A strict-correlation bound on the ground state of three electrons hopping on 11 sites of a honeycomb lattice

A finite lattice model has three spin-½ electrons, at most two per site. Along two unit vectors at 60°, the sites are A (4,0), B (3,1), C (1,2), D (3,2), E (4,2), F (1,3), G (2,3), H (0,4), J (2,4), K (0,5), L (1,5):

      A
     B
  C   D E
   F G
  H   J
   K L

The Coulomb pair energy 36/r is rounded to w = 36, 21, 18, 14, 12, 10, 10, 9, 8, 8 at squared distances r² = 1, 3, 4, 7, 9, 12, 13, 16, 19, 21. A pair on one site has w = 70. An attraction −w to each of D and L (−70 on the site itself) gives the rounded site energies v = A −29, B −46, C −30, D −84, E −48, F −39, G −57, H −35, J −57, K −48, L −84. With n_i counting the particles on site i, the Hamiltonian is Ĥ = T + Σ v_i n_i + W, where W is the total repulsion and T hops with amplitude −t = −15 along the bonds AB, BD, CF, DE, DG, FG, FH, GJ, HK, JL, KL. E₀ is its lowest eigenvalue.

Bounds are rounded outwards (lower ones down, upper ones up). Gaps come from the printed numbers.

The pair energies are
   A  B  C  D  E  F  G  H  J  K  L
A 70 36 14 21 18 12 14  9 10  8  8
B    70 21 36 21 18 21 12 14 10 10
C       70 18 12 36 21 21 14 14 12
D          70 36 21 36 14 21 12 14
E             70 14 21 10 18 10 12
F                70 36 36 21 21 18
G                   70 21 36 18 21
H                      70 18 36 21
J                         70 21 36
K                            70 36
L                               70

Upper bounds. Without hopping, a best configuration (list of occupied sites) is ADL, with repulsion 21 + 8 + 14 = 43 and site energy −197, so E₀ ≤ −154. A trial vector from diagonalizing 605 states of least |S_z| gives E₀ ≤ −218.27, with ⟨n⟩ = A 0.03, B 0.20, C 0.02, D 0.94, E 0.15, F 0.11, G 0.32, H 0.05, J 0.17, K 0.16, L 0.84 (rounding makes them total 2.99). Gaps are relative to the 64.27 that hopping gains.

Lower bounds. For any potential u, Ĥ = (T + Σ (v_i + u_i) n_i) + (W − Σ u_i n_i). The first part describes free fermions, and is at least the sum of its lowest filled levels, which are rounded down here. The second is classical, and is at least its minimum over the 275 configurations.
1. Take u = 0. The filled levels sum to −2·100.35 − 94.93 = −295.63. The classical minimum is 34, at ACL. So E₀ ≥ −261.63 (gap 67%).
2. Take u = −v, which leaves bare hopping. The filled levels sum to −2·34.23 − 25.46 = −93.92. The classical minimum is 43 − 197 = −154, at ADL (tied with 10 others). So E₀ ≥ −247.92 (gap 46%).
3. Take the mean field of the trial occupations, Σ_{j≠i} w_ij ⟨n_j⟩ + 35⟨n_i⟩, rounded and shifted: u = (0, 20, 3, 31, 21, 19, 38, 10, 33, 18, 21). The filled levels sum to −2·74.23 − 69.24 = −217.70. The classical minimum is 54 − 82 = −28, at DJK (tied with EGK). So E₀ ≥ −245.70 (gap 43%).
4. Maximize over u, which is Kohn–Sham theory with the strictly correlated functional, and round: u = (0, 17, 1, 36, 19, 10, 28, 6, 27, 16, 32). The filled levels sum to −2·70.53 − 65.35 = −206.41. The classical minimum is 43 − 68 = −25, at ADL (tied with 10 others). So E₀ ≥ −231.41 (gap 20%).

Before u is rounded, mixtures of the free ground states and of the classical minima share one density, A 0.03, B 0.18, C 0.01, D 0.89, E 0.13, F 0.11, G 0.33, H 0.08, J 0.23, K 0.23, L 0.77 (uncertified; rounding makes them total 2.99). The determinant of the filled levels is itself a trial state, with energy at most −212.1. The gap of 13.14 has two sources: the trial vector lies 3.84 above step 4's sum of levels and 9.30 above its classical minimum. Eight of the vector's likeliest configurations are
configuration | repulsion W | Σu | W − Σu above its minimum | probability
DGL | 36 + 14 + 21 = 71 | 96 | 0 | 0.158
DDL | 70 + 14 + 14 = 98 | 104 | 19 | 0.124
BDL | 36 + 10 + 14 = 60 | 85 | 0 | 0.076
DFL | 21 + 14 + 18 = 53 | 78 | 0 | 0.061
DJL | 21 + 14 + 36 = 71 | 95 | 1 | 0.057
DEL | 36 + 14 + 12 = 62 | 87 | 0 | 0.053
BGL | 21 + 10 + 21 = 52 | 77 | 0 | 0.036
DKL | 12 + 14 + 36 = 62 | 84 | 3 | 0.028

Changing the hopping, with u optimized anew and each gap relative to that hopping's gain:
t | E₀ ≥, with u = 0 | E₀ ≥, best u | E₀ ≤ | gap
1 | −218.3 | −159.02 | −156.89 | 74%
2 | −219.0 | −164.04 | −160.11 | 64%
8 | −232.6 | −194.15 | −184.08 | 33%
15 | −261.7 | −231.41 | −218.27 | 20%
20 | −286.6 | −259.92 | −244.92 | 16%
80 | −641.5 | −621.36 | −602.26 | 4.3%